Landau levels with both Rashba and Dresselhaus coupling

An electron in the continuum plane has H = ½π² + 0.4(σ_xπ_y − σ_yπ_x) + 0.3(σ_xπ_x − σ_yπ_y) + 0.25σ_z, with π = p + 0.25(−y, x) for a field B = 0.5, Pauli matrices σ and ħ = m = e = 1. With n the Landau index, the parity (−1)ⁿσ_z is conserved. Enclose E, the third Landau level of parity +1.

Bounds, including intermediate ones, are rounded outwards (lower ones down, upper ones up). Relative gaps come from the printed numbers.

The state (n, σ_z) has energy ½(n + ½) + 0.25σ_z. The Rashba term joins (n, ↑) to (n + 1, ↓), with the squared element 2·0.5·0.4²(n + 1) = 0.16(n + 1). The Dresselhaus term joins (n, ↓) to (n + 1, ↑), with 0.09(n + 1). The sector is a chain with energies aᵢ and bonds bᵢ from i to i + 1:
i | n, spin | aᵢ | bᵢ²
0 | 0, ↑ | 0.5 | 0.16
1 | 1, ↓ | 0.5 | 0.18
2 | 2, ↑ | 1.5 | 0.48
3 | 3, ↓ | 1.5 | 0.36
4 | 4, ↑ | 2.5 | 0.8
5 | 5, ↓ | 2.5 | 0.54
6 | 6, ↑ | 3.5 | 1.12
7 | 7, ↓ | 3.5 | 0.72
8 | 8, ↑ | 4.5 | 1.44
9 | 9, ↓ | 4.5 | 0.9
10 | 10, ↑ | 5.5 | 1.76
11 | 11, ↓ | 5.5 | 1.08

Cutting the chain gives upper bounds. For lower bounds, Cauchy–Schwarz trades each bond b of the tail for shifts −w and −b²/w of its two sites. If the tail then stays above ε, there are at most as many levels below ε as negative pivots dᵢ = aᵢ − ε − bᵢ²/dᵢ₊₁.

Keep 5 sites, with w alternating between 0.63 and 0.28 from b₄ on. Site 5 becomes 2.5 − 0.28 − 0.8/0.63 ≥ 0.950, and site 6 becomes 3.5 − 0.63 − 0.54/0.28 ≥ 0.941. Every two sites these rise by 0.49 and 0.36. At ε = 0.941:
  d₄ = 1.559 − 0.63 ≈ 0.929
  d₃ = 0.559 − 0.36/0.929 ≈ 0.1714865
  d₂ = 0.559 − 0.48/0.1714865 ≈ −2.24005
  d₁ = −0.441 + 0.18/2.24005 ≈ −0.360645
  d₀ = −0.441 + 0.16/0.360645 ≈ 0.0026
With two negative pivots, E ≥ 0.941. The plain cut at ε = 0.983 has
  d₄ = 1.517
  d₃ = 0.517 − 0.36/1.517 ≈ 0.2797
  d₂ = 0.517 − 0.48/0.2797 ≈ −1.199
  d₁ = −0.483 + 0.18/1.199 ≈ −0.3329
  d₀ = −0.483 + 0.16/0.3329 ≈ −0.0024
With three negative pivots, E ≤ 0.983.

Keep 10 sites, with w alternating between 0.22 and 0.41 from b₉ on. Site 10 becomes 5.5 − 0.41 − 0.9/0.22 ≥ 0.9990909, and site 11 becomes 5.5 − 0.22 − 1.76/0.41 ≥ 0.9873170. Every two sites these rise by 0.18 and 0.22. At ε = 0.9429899:
  d₉ = 3.5570101 − 0.22 ≈ 3.33701
  d₈ = 3.5570101 − 1.44/3.33701 ≈ 3.12549
  d₇ = 2.5570101 − 0.72/3.12549 ≈ 2.326646
  d₆ = 2.5570101 − 1.12/2.326646 ≈ 2.0756305
  d₅ = 1.5570101 − 0.54/2.0756305 ≈ 1.2968482
  d₄ = 1.5570101 − 0.8/1.2968482 ≈ 0.9401299
  d₃ = 0.5570101 − 0.36/0.9401299 ≈ 0.1740843
  d₂ = 0.5570101 − 0.48/0.1740843 ≈ −2.200275
  d₁ = −0.4429899 + 0.18/2.200275 ≈ −0.361181944
  d₀ = −0.4429899 + 0.16/0.361181944 ≈ 0.00000013
With two negative pivots, E ≥ 0.9429899. The plain cut at ε = 0.9429920 has
  d₉ = 3.557008
  d₈ = 3.557008 − 1.44/3.557008 ≈ 3.1521734
  d₇ = 2.557008 − 0.72/3.1521734 ≈ 2.3285942
  d₆ = 2.557008 − 1.12/2.3285942 ≈ 2.0760311
  d₅ = 1.557008 − 0.54/2.0760311 ≈ 1.29689629
  d₄ = 1.557008 − 0.8/1.29689629 ≈ 0.94015066
  d₃ = 0.557008 − 0.36/0.94015066 ≈ 0.17409065
  d₂ = 0.557008 − 0.48/0.17409065 ≈ −2.2001763
  d₁ = −0.442992 + 0.18/2.2001763 ≈ −0.361180374
  d₀ = −0.442992 + 0.16/0.361180374 ≈ −0.000000045
With three negative pivots, E ≤ 0.9429920.

In exact arithmetic, with gaps relative to the cyclotron energy 0.5:
sites | first w | lower | upper | relative gap | seconds
3 | 1.01 | 0.6 | 1.7 | 2.2 | 0.03
4 | 0.42 | 0.93 | 1.07 | 0.28 | 0.03
5 | 0.63 | 0.941 | 0.983 | 0.084 | 0.04
6 | 0.27 | 0.9425 | 0.9515 | 0.018 | 0.04
8 | 0.24 | 0.94297 | 0.94321 | 4.8e-4 | 0.03
10 | 0.22 | 0.9429899 | 0.9429920 | 4.2e-6 | 0.04
12 | 0.21 | 0.9429899698 | 0.9429899796 | 2.0e-8 | 0.04

The eigenstate's weights on sites 0 to 9 are about 0.28986, 0.35551, 0.01322, 0.20936, 0.08527, 0.04056, 0.00508, 0.00105, 7.8e-5 and 1.0e-5 (uncertified). They give ⟨σ_z⟩ ≈ −0.213.

The first three levels of each parity:
parity | level | lower | upper
+1 | 1 | 0.01202 | 0.01203
+1 | 2 | 0.61003 | 0.61004
+1 | 3 | 0.94298 | 0.94299
−1 | 1 | −0.11495 | −0.11494
−1 | 2 | 0.38780 | 0.38781
−1 | 3 | 1.03898 | 1.03899
The ground level has parity −1, and the first gap lies between 0.12696 and 0.12698, against 0.5 without spin–orbit coupling.